Lowest level of a polyomino of 16 squares with repulsive, hard and free walls

· · · · A · ·
· B · · C D ·
· E F G H I J
K L M N O · ·
· · P · · · ·

In the union of these 16 unit squares, a particle has the energy ∫|∇ψ|² + ∮αψ², so that ∂ψ/∂n + αψ = 0 on the boundary. Here α = 0 (free, or Neumann) along the top of K; α = ∞ (hard, ψ = 0) along the left of K, the bottom of KL and the right of P; and α = 1 on every other wall. Bound the lowest eigenvalue λ, in the continuum. How does λ respond to a change of one wall?

Bounds are rounded outwards (lower ones down, upper ones up). Gaps come from the printed bounds.

Along a straight run of squares, the energy per unit probability is at least the lowest level of an interval with the same length and end coefficients.

direction | runs | length | α at the ends | level ≥
along x | A, B | 1 | 1, 1 | 1.707
along x | CD | 2 | 1, 1 | 0.740
along x | EFGHIJ | 6 | 1, 1 | 0.157
along x | KLMNO | 5 | 1, ∞ | 0.281
along x | P | 1 | 1, ∞ | 4.115
along y | ACHO | 4 | 1, 1 | 0.289
along y | BEL | 3 | 1, ∞ | 0.670
along y | DI, GN | 2 | 1, 1 | 0.740
along y | FMP | 3 | 1, 1 | 0.434
along y | J | 1 | 1, 1 | 1.707
along y | K | 1 | 0, ∞ | 2.467

No square's two runs are cheaper than H's, so slicing gives λ ≥ 0.446.

From above, try a piecewise bilinear ψ with these corner values:

 ·  ·  ·  ·  4  3  ·  ·
 ·  2  2  ·  8 10  7  ·
 ·  4  6 10 14 18 10  3
 0  3  7 13 18 14  8  4
 0  0  0  0 11  7  ·  ·
 ·  ·  0  0  ·  ·  ·  ·

Summed over A to P, ∫|∇ψ|² = (192 + 64 + 352 + 388 + 58 + 178 + 196 + 64 + 352 + 192 + 36 + 190 + 690 + 1020 + 390 + 0)/6 = 727 and ∫ψ² = (1500 + 472 + 5800 + 4744 + 928 + 3004 + 6904 + 9232 + 5800 + 1500 + 36 + 316 + 1236 + 4470 + 5820 + 0)/36 = 8627/6. The integral of ψ² is 3230/3 where α = 1. So λ ≤ 10822/8627 ≤ 1.255.

Hersch's method gives each shared edge its own number p, and adds p∫ψ² over that edge to the energy on one side and −p∫ψ² on the other, which changes nothing in total. Each square then separates into intervals with these Robin coefficients at their ends (α at walls), and λ is at least the lowest square's level. The table gives each interval's two coefficients and its ground state, with rounded constants and coordinates measured within the square, and adds up the exact levels, each rounded down.

square | x ends: ground state | y ends: ground state | level ≥
A | (1, 1): cos(1.31x − 0.65) | (−0.85, 1): sinh(0.817(1−y) + 1.1) | 1.707 − 0.668 = 1.039
B | (1, 1): cos(1.31x − 0.65) | (−0.85, 1): sinh(0.817(1−y) + 1.1) | 1.707 − 0.668 = 1.039
C | (1, 0.18): cos(0.978x − 0.80) | (−0.41, 0.85): sin(0.282(1−y) + 0.32) | 0.957 + 0.079 = 1.036
D | (−0.18, 1): cos(0.706x + 0.25) | (−0.16, 1): cos(0.726y + 0.22) | 0.498 + 0.526 = 1.024
E | (1, −0.51): sinh(0.131x + 0.13) | (0.35, 0.85): cos(1.02y − 0.33) | −0.018 + 1.046 = 1.028
F | (0.51, −0.26): sin(0.329x + 0.57) | (0.15, 1): cos(0.960y − 0.15) | 0.108 + 0.922 = 1.030
G | (0.26, −0.06): cos(0.416x − 0.56) | (0.1, 1): cos(0.929y − 0.11) | 0.172 + 0.863 = 1.035
H | (0.06, 0.4): cos(0.647x − 0.093) | (0.24, 0.41): cos(0.781y − 0.30) | 0.418 + 0.610 = 1.028
I | (−0.4, 0.85): sin(0.309(1−x) + 0.35) | (1, 0.16): cos(0.966y − 0.80) | 0.095 + 0.934 = 1.029
J | (−0.85, 1): sinh(0.817(1−x) + 1.1) | (1, 1): cos(1.31y − 0.65) | −0.668 + 1.707 = 1.039
K | (∞, −1.43): sinh(1.19x) | (∞, 0): sin(πy/2) | −1.407 + 2.467 = 1.060
L | (1.43, −0.91): sinh(0.819x + 0.65) | (∞, −0.35): sin(1.31y) | −0.671 + 1.715 = 1.044
M | (0.91, −0.36): sin(0.433x + 0.44) | (1.72, −0.15): sin(0.918y + 0.49) | 0.187 + 0.843 = 1.030
N | (0.36, 0.09): cos(0.646x − 0.51) | (1, −0.1): cos(0.781y − 0.91) | 0.417 + 0.609 = 1.026
O | (−0.09, 1): cos(0.789x + 0.11) | (1, −0.24): sin(0.642y + 0.57) | 0.622 + 0.412 = 1.034
P | (1, ∞): sin(2.03(1−x)) | (1, −1.72): cosh(1.75y + 0.65) | 4.115 − 3.058 = 1.057

Hence λ ≥ 1.024, set by D. Subdividing tightens this. Each row below uses the optimal p on its grid for the lower bound, and Rayleigh–Ritz with piecewise biquadratic functions for the upper one. Graded parts grow as 1:3:5:… from both ends.

parts per side | numbers p | functions | lower | upper | gap/upper | time
1 | 19 | 81 | 1.032 | 1.113 | 7.3% | 8 ms
2 equal | 102 | 291 | 1.051 | 1.103 | 4.7% | 20 ms
4 graded | 460 | 1095 | 1.069 | 1.093 | 2.2% | 50 ms
8 graded | 1944 | 4239 | 1.0786 | 1.0882 | 0.88% | 0.2 s
16 graded | 7984 | 16671 | 1.0827 | 1.0867 | 0.37% | 1.0 s

With a single wall changed, the same two methods give these enclosures of λ, for seven of the 20 walls.

wall | α | lower | upper
top of K | 0 → ∞ | 1.088 | 1.096
bottom of KL | ∞ → 0 | 0.9663 | 0.9730
left of K | ∞ → 0 | 1.079 | 1.086
right of P | ∞ → 0 | 1.009 | 1.014
top of D | 1 → 0 | 1.015 | 1.020
left of AC | 1 → 0 | 0.9220 | 0.9253
right of A | 1 → 0 | 1.047 | 1.053